Building the Kantorovich potential of three dipoles on 12 sites of a honeycomb lattice

A finite lattice model has three dipoles, at most one per site. Along two unit vectors at 60°, the sites are A (1,0), B (2,0), C (4,0), D (2,1), E (3,1), F (0,2), G (1,2), H (3,2), J (4,2), K (1,3), L (2,3), M (0,4):

  A B   C
     D E
  F G   H J
     K L
    M

The dipolar pair energy 200/r³ is rounded to w = 200, 38, 25, 11, 7, 5, 4, 3, 2 at squared distances r² = 1, 3, 4, 7, 9, 12, 13, 16, 19. The mean occupations are ρ = A 0.2, B 0.2, C 0.3, D 0.3, E 0.1, F 0.3, G 0.4, H 0.2, J 0.2, K 0.3, L 0.3, M 0.2. A plan is a mixture of configurations (lists of occupied sites) with these means, and V is the least mean repulsion of any plan. No quantum state with these occupations has less.

The pair energies are
    B  C   D   E  F   G   H   J   K   L   M
A 200  7  38  11 38  25   5   2   7   4   4
B     25 200  38 25  38  11   5  11   7   5
C         38 200  5  11  38  25   7  11   3
D            200 38 200  38  11  38  25  11
E                11  38 200  38  25  38   7
F                   200   7   3  38  11  25
G                        25   7 200  38  38
H                           200  38 200  11
J                                11  38   5
K                                   200 200
L                                        38

Given any potential u on the sites, call a configuration's repulsion minus its sum of u its net energy. If c is the lowest of the 220 net energies, averaging gives V ≥ c + Σ u_i ρ_i. Start from u = 0. The lowest configuration is AJM, so V ≥ c = 2 + 4 + 5 = 11.

If every lowest configuration has at most k dipoles in a set S, but ρ(S) > k, raising u on S by δ gains δ(ρ(S) − k), until a fuller configuration ties. Each step scans many sets for an S with a large gain. It lists the configurations that are lowest, then one that ties with them soonest and its present net energy.
1. S = DFG has ρ = 1 but gets none from AJM. CFL has 1 there, at 27, so δ = 16. Now u = (0, 0, 0, 16, 0, 16, 16, 0, 0, 0, 0, 0), c = 11, V ≥ 27.
2. S = DEGHKL has ρ = 1.6 but gets at most 1 from AJM, CFL, DJM. AGH has 2 there, at 55 − 16 = 39, so δ = 28. Now u = (0, 0, 0, 44, 28, 16, 44, 28, 0, 28, 28, 0), c = −17, V ≥ 43.8.
3. S = BFGKM has ρ = 1.4 but gets 1 from AGH, CFL, DJM. BFH has 2 there, at 43 − 16 − 28 = −1, so δ = 16. Now u = (0, 16, 0, 44, 28, 32, 60, 28, 0, 44, 28, 16), c = −33, V ≥ 50.2.
4. S = CDGK has ρ = 1.3 but gets at most 1 from AGH, BFH, BFL, BHM, BJK, CFL, DJM, EFM, FHM. CGL has 2 there, at 60 − 60 − 28 = −28, so δ = 5. Now u = (0, 16, 5, 49, 28, 32, 65, 28, 0, 49, 28, 16), c = −38, V ≥ 51.7.
5. S = BDEFG has ρ = 1.3 but gets 1 from AGH, BJK, CFL, CGL, DJK, DJM. BGH has 2 there, at 74 − 16 − 65 − 28 = −35, so δ = 3. Now u = (0, 19, 5, 52, 31, 35, 68, 28, 0, 49, 28, 16), c = −41, V ≥ 52.6.
6. S = ABCDE has ρ = 1.1 but gets 1 from AGH, BGH, BJK, CFL, CGL, DFL, DJK, DJM, EFK. AEK has 2 there, at 43 − 31 − 49 = −37, so δ = 4. Now u = (4, 23, 9, 56, 35, 35, 68, 28, 0, 49, 28, 16), c = −45, V ≥ 53.
7. S = ABCDFGKM has ρ = 2.2 but gets 2 from AEK, AGH, BGH, BJK, CFL, CGL, DFL, DJK, DJM, EFK. CFK has 3 there, at 50 − 9 − 35 − 49 = −43, so δ = 2. Now u = (6, 25, 11, 58, 35, 37, 70, 28, 0, 51, 28, 18), c = −49, V ≥ 53.4.

No set is short now, yet the lowest configurations still can't be mixed into ρ. Maximizing over all potentials at once, a linear program, gives u = (9, 28, 12, 59, 35, 39, 72, 24, 0, 49, 26, 18), c = −50 and V ≥ 53.6. Its lowest configurations do yield a plan, which attains that bound:
probability | configuration | repulsion | sum of u
0.2 | DFL | 38 + 25 + 11 = 74 | 124
0.1 | AEK | 11 + 7 + 25 = 43 | 93
0.1 | AGH | 25 + 5 + 25 = 55 | 105
0.1 | BGH | 38 + 11 + 25 = 74 | 124
0.1 | BJK | 5 + 11 + 11 = 27 | 77
0.1 | CFK | 5 + 7 + 38 = 50 | 100
0.1 | CGL | 11 + 11 + 38 = 60 | 110
0.1 | CGM | 11 + 3 + 38 = 52 | 102
0.1 | DJM | 11 + 11 + 5 = 27 | 77
Hence V = 0.2·74 + 0.1·43 + 0.1·55 + 0.1·74 + 0.1·27 + 0.1·50 + 0.1·60 + 0.1·52 + 0.1·27 = 53.6, which is 174.33 below the mean field, Σ_{i<j} w_ij ρ_i ρ_j = 227.93. Relative to that 174.33, the gap was 24% initially, 5.6% after step 2, 1.1% after step 4, 0.34% after step 6 and 0.11% after step 7.